Freezing one spin at a time: a lower bound for a C₁₂H₁₂ dication with one hexagon in the Hubbard model

The neutral parent is C₁₂H₁₂, with the SMILES C=CC(=C)c1ccc(C=C)cc1. Its 12 carbons, numbered in that order, have one π orbital each, and the 12 bonds are 1–2–3–4, 5–6–7–8–9–10, 11–12, 3–5, 5–12 and 8–11. The Hamiltonian is H = −t Σ hᵢⱼ + U Σ nᵢ↑nᵢ↓, where hᵢⱼ = Σσ (c†ᵢσ cⱼσ + h.c.) hops along a bond. Here t = 1 and U = 1, so energies are in units of t.

We bound E₀, the lowest energy of this finite lattice model with 10 π electrons, from below using only 12×12 matrices.

Bounds are rounded outwards (lower ones down, upper ones up), unless marked “about”. Gaps and percentages come from the printed numbers.

The Hückel levels are ±2.264, ±1.848, ±1.279, ±1, ±0.765 and ±0.488, so 10 free electrons close a shell below a gap of 0.277. Minimizing the one-body part and the interaction separately gives about −14.31. From above, the best determinant found, which breaks spin symmetry with |n↑ − n↓| up to 0.07, gives −12.169 and a Lanczos vector of spin 0 over 627,264 determinants gives E₀ ≤ −12.377, a correlation energy of 0.208.

Every multiplet has a state with five electrons of each spin. Write H = H↑ + H↓, where H↑ has the up spins' one-body terms and half of the interaction. The down electrons don't move in H↑ (a Falicov–Kimball model), so its minimum is found by freezing them on five atoms, raising those by 0.5, and filling the lowest five levels. H↓ has the same minimum. There are 792 patterns, in 484 symmetry classes, and all were bounded in interval arithmetic in 0.04 s. These are the lowest eight and the highest two. A bond is cut if just one of its ends holds a frozen electron.

frozen on | equivalent patterns | bonds cut | moving electrons there | energy ≥
{1, 3, 4, 8, 10} | 1 | 7 | 1.36 | −6.3790
{1, 3, 4, 6, 10} | 2 | 6 | 1.34 | −6.3783
{1, 4, 6, 8, 10} | 2 | 8 | 1.37 | −6.3678
{1, 3, 4, 6, 12} | 1 | 7 | 1.36 | −6.3628
{1, 4, 6, 10, 12} | 1 | 7 | 1.37 | −6.3617
{1, 3, 4, 6, 8} | 2 | 8 | 1.39 | −6.3611
{1, 3, 4, 7, 10} | 2 | 6 | 1.40 | −6.3592
{1, 3, 4, 5, 10} | 1 | 5 | 1.43 | −6.3577
{6, 7, 9, 11, 12} | 1 | 6 | 2.07 | −6.0573
{2, 6, 7, 11, 12} | 1 | 6 | 2.11 | −6.0451

With {1, 3, 4, 8, 10} frozen, the filled levels are −2.141, −1.588, −1.116, −1 and −0.535, and the next is −0.105. Before rounding, the filled levels add up to the table's first energy, so E₀ ≥ 2×(−6.3790) = −12.7580. That closes 80% of the distance from −14.31 to the upper bound and leaves 183% of the correlation energy.

Nothing yet makes the frozen and the moving electrons share one density, as the two spins do at Sᶻ = 0 in any multiplet. Adding Σ wᵢ(nᵢ↑ − nᵢ↓) to H↑ and subtracting it from H↓ leaves H unchanged, and keeps the halves mirror images. A moving electron now pays wᵢ and a frozen one −wᵢ. The table gives mean densities per spin and atom for the pattern above, each rounded on its own, and tuned values of w, with w₁ = 0.

equivalent atoms | frozen | moving | trial state | w
1 | 1 | 0.24 | 0.41 | 0
2 | 0 | 0.54 | 0.46 | 0.06
3 | 1 | 0.35 | 0.42 | 0.05
4 | 1 | 0.10 | 0.26 | −0.09
5 | 0 | 0.51 | 0.42 | 0.03
6, 12 | 0 | 0.47 | 0.46 | 0.05
7, 11 | 0 | 0.53 | 0.46 | 0.04
8 | 1 | 0.37 | 0.41 | 0.05
9 | 0 | 0.59 | 0.43 | 0.05
10 | 1 | 0.31 | 0.36 | −0.02

lowest patterns now | bonds cut | filled levels' sum ≥ | Σw over the pattern | energy ≥
{2, 3, 6, 8, 12} | 10 | −5.9938 | 0.26 | −6.2538
{2, 7, 9, 10, 11} | 7 | −6.0831 | 0.17 | −6.2531
{1, 2, 3, 6, 12} | 6 | −6.0403 | 0.21 | −6.2503
{2, 5, 7, 9, 10} | 8 | −6.0898 | 0.16 | −6.2498
{5, 7, 9, 10, 11} | 8 | −6.1097 | 0.14 | −6.2497
{2, 5, 6, 8, 11} | 8 | −6.0194 | 0.23 | −6.2494

So E₀ ≥ 2×(−6.2538) = −12.5076, and the gap shrinks by 66%, to 63% of the correlation energy. For other U and electron numbers N the same steps give:

U | N | a lowest pattern at w = 0 | bonds cut | E₀ ≥ | with tuned w | E₀ ≤ (determinant)
−4 | 10 | {2, 5, 7, 9, 11} | 11 | −27.472 | −27.300 | −25.180
0.5 | 10 | {1, 3, 4, 8, 10} | 7 | −13.486 | −13.331 | −13.236
2 | 10 | {1, 3, 4, 6, 10} | 6 | −11.587 | −11.225 | −10.162
4 | 10 | {1, 3, 4, 6, 10} | 6 | −10.027 | −9.510 | −7.177
8 | 10 | {1, 2, 4, 6, 10} | 5 | −8.557 | −7.901 | −5.016
16 | 10 | {1, 2, 4, 7, 10} | 5 | −7.671 | −7.005 | −4.219
1 | 8 | {1, 4, 9, 10} | 3 | −12.169 | −11.680 | −11.305
1 | 12 | {2, 4, 5, 7, 9, 11} | 12 | −12.661 | −12.661 | −12.289